Delsarte–Yudin and Cohn–Woo three-point bounds for 65 particles on the sphere S⁶ with the long-range repulsion −r

N = 65 classical particles lie on the unit sphere in ℝ⁷, and r is the chord between two. The energy E sums −r over all 2080 pairs, and E₀ is its minimum.

Bounds are rounded outwards (lower ones down, upper ones up). The percentages that pairs and triples leave or close come from the printed bounds.

With t = x·y = 1 − r²/2, a pair has f(t) = −(2 − 2t)^(1/2). The zonal polynomials of S⁶ are P₁ = t, P₂ = (7t² − 1)/6, P₃ = (3t³ − t)/2, P₄ = (33t⁴ − 18t² + 1)/16, P₅ = (143t⁵ − 110t³ + 15t)/48, P₆ = (143t⁶ − 143t⁴ + 33t² − 1)/32, … By the addition theorem, each structure factor S_k = 1 + (2/65) Σ_pairs P_k(t) is a sum of squares. For h = Σ c_k P_k,
E = 2112.5 c₀ − 32.5 h(1) + Σ_pairs (f − h) + 32.5 Σ_(k≥1) c_k S_k,
so E₀ ≥ 2112.5 c₀ − 32.5 h(1) if h ≤ f and c₁, c₂, … ≥ 0.

Where should h touch f? The uniform moments are ⟨t^j⟩ = 0, 1/7, 0, 1/21, 0, 5/231, … If S₁ to S_m vanished, a particle's 64 partners would have Σ t^j = 65⟨t^j⟩ − 1 = −1, 58/7, −1, 44/21, −1, 94/231, … up to j = m. Rule m, the Gauss or Radau quadrature for these sums, puts w partners at each root t of a polynomial. As f's derivatives are nonnegative, its Hermite interpolant there is an h ≤ f. Each has c_k ≥ 0, and proves E₀ ≥ 32.5 Σ w f. The last column is the rule's own 1 + Σ w P_(m+1)(t), which no real configuration can make negative. All entries are calculated from the unrounded t and w.
m | polynomial | t (w) | f(t) | lower bound | S_(m+1)
1 | 64t + 1 | −0.016 (64) | −1.425 | −2964.5 | −9.6
2 | (t + 1)(147t − 17) | −1 (7.53), 0.116 (56.47) | −2.000, −1.330 | −2930.3 | −9.7
3 | 133t² + 14t − 17 | −0.414 (28.72), 0.309 (35.28) | −1.682, −1.176 | −2917.90 | −1.9
4 | (t + 1)(153t² − 6t − 17) | −1 (1.31), −0.314 (32.73), 0.354 (29.97) | −2.000, −1.621, −1.137 | −2916.819 | −0.72
5 | 90t³ + 63t² − 16t − 7 | −0.801 (3.47), −0.265 (32.27), 0.366 (28.26) | −1.898, −1.591, −1.126 | −2916.678 | 2.6
At m = 6, the rule has a root outside (−1, 1). Rule 5 has S₇ = 2.0, S₈ = −0.29, S₉ = 0.67, S₁₀ = 1.4, S₁₁ = 1.1. Imposing S_k ≥ 0 up to k = 20 gives −2916.675.

For an explicit h of degree 5, round the nodes to −0.8, −0.8, −0.3, −0.3, 0.4, 0.4 (doubled where h is tangent). Calculated unrounded and shown to 6 decimals, f's divided differences are
order 0: −1.897367, −1.897367, −1.612452, −1.612452, −1.095445, −1.095445
order 1: 0.527046, 0.56983, 0.620174, 0.738581, 0.912871
order 2: 0.085568, 0.100687, 0.169153, 0.248986
order 3: 0.030239, 0.057055, 0.114048
order 4: 0.022346, 0.047494
order 5: 0.020956
h = −1.897367 + 0.527046(t + 0.8) + 0.085568(t + 0.8)² + 0.030239(t + 0.8)²(t + 0.3) + 0.022346(t + 0.8)²(t + 0.3)² + 0.020956(t + 0.8)²(t + 0.3)²(t − 0.4)
= −1.414356 + 0.706402t + 0.177686t² + 0.096376t³ + 0.060068t⁴ + 0.020956t⁵
= −1.386112 + 0.741703 P₁ + 0.180386 P₂ + 0.074997 P₃ + 0.029124 P₄ + 0.007034 P₅.
Here f − h = (t + 0.8)²(t + 0.3)²(t − 0.4)² f⁽⁶⁾(ξ)/720 ≥ 0, h(1) = −0.352868 and E₀ ≥ −2916.70.

Could real particles follow rule 5? Call its shells A, B, C. The polynomials ℓ_a = Σ ℓ_ak P_k that are 1 on shell a and 0 on the others are 0.0732 − 0.1612 P₁ + 1.3722 P₂, 0.4445 − 1.2858 P₁ − 2.5357 P₂, 0.4823 + 1.447 P₁ + 1.1635 P₂. Sums of their products would be uniform averages, so a pair in shell c, at t, would carry 65 Σ ℓ_ak ℓ_bk P_k(t)/n_k − ℓ_a(1)δ_bc − ℓ_b(1)δ_ac triangles with the other sides a and b, where n_k = 1, 7, 27 counts harmonics. The table uses the unrounded t and ℓ, and takes each triangle on one of its sides.
ab on c | Gram determinant | count
AA on A | −1.95 | 0.222
AB on A | −0.693 | −0.919
AC on A | 0.053 | 3.171
BB on A | 0.105 | 9.548
BC on A | 0.31 | 23.64
CC on A | −0.124 | 1.446
BB on B | 0.751 | 14.214
BC on B | 0.777 | 16.027
CC on B | 0.59 | 9.686
CC on C | 0.696 | 16.019
The count is negative for AB on A. The count is positive, although a negative determinant forbids the triangle, for AA on A and CC on A.

For three distinct particles x, y, z let u = x·y, v = x·z, p = y·z − uv and q = (1 − u²)(1 − v²). The zonal polynomials of the azimuths about x become Q₀ = 1, Q₁ = p, Q₂ = (6p² − q)/5, Q₃ = (8p³ − 3pq)/5, Q₄ = (80p⁴ − 48p²q + 3q²)/35, Q₅ = (24p⁵ − 20p³q + 3pq²)/7, … Averaged over triples, M_k[i, j] = 63⟨u^i v^j Q_k⟩ + ⟨u^(i+j) (1 − u²)^k⟩ is positive semidefinite, by the same addition theorem, and the Gram determinant requires q ≥ p². A semidefinite program adds this up to total degree D, and interval arithmetic verifies its bound.
D | moments | nearest shells t (w) with w > 0.06, uncertified | lower bound | seconds
10 | 66 | −1 (0.4), −0.9 (0.9), −0.48 (10.7), −0.2 (24.6), 0.37 (27.4) | −2916.6494 | 1.8
12 | 101 | …, −0.46 (12.4), −0.2 (21.7), 0.19 (3.7), 0.38 (24.8), 0.55 (0.2) | −2916.6290 | 1.1
14 | 146 | …, −0.5 (5.9), −0.33 (16.7), −0.1 (13.1), 0.3 (6.2), 0.39 (20.9) | −2916.6212 | 7.6
16 | 203 | …, −0.4 (16.7), −0.25 (9.6), −0.02 (10.2), 0.37 (24.3), 0.47 (1.6) | −2916.6089 | 16

The best of 1000 numerical descents has, numerically, 17 kinds of site, with t from −1 to 0.589. Its verified energy gives −2916.6089 ≤ E₀ ≤ −2916.5571. Random positions average −2881.39, so the correlation energy (the amount that the upper bound saves) is 35.17. Pairs alone leave 0.34% of the correlation energy. Triples close 21.7% of that at D = 10, 39.0% at D = 12, 45.6% at D = 14 and 56.1% at D = 16, leaving 0.15%.

At D = 12 the gain over pairs (uncertified) falls to 92% without M₀, 42% without M₁, 42% without M₂ and 69% without M₃. It stays above 95% without any one of q ≥ p², M₄ and M₅. These tests don't cover the other constraints. At D = 16, S₁ to S₉ are 0, 0.00014, 0, 0.00074, 0.029, 3.2, 0.47, 1.2, 0.11 in the relaxed optimum (where 0 means under 10⁻⁴) and 1.4×10⁻⁹, 1.3×10⁻⁵, 0.00091, 0.0070, 0.041, 3.4, 0.076, 1.3, 0.071 in the trial. On the trial, the certificate's slack comes from penalized triangles (46%), M₄ (15%), M₃ (13%), M₂ (11%) and smaller terms (15%). No pair's slack can exceed the gap, so interval bounds on it show that a ground state has every r ≥ 0.13.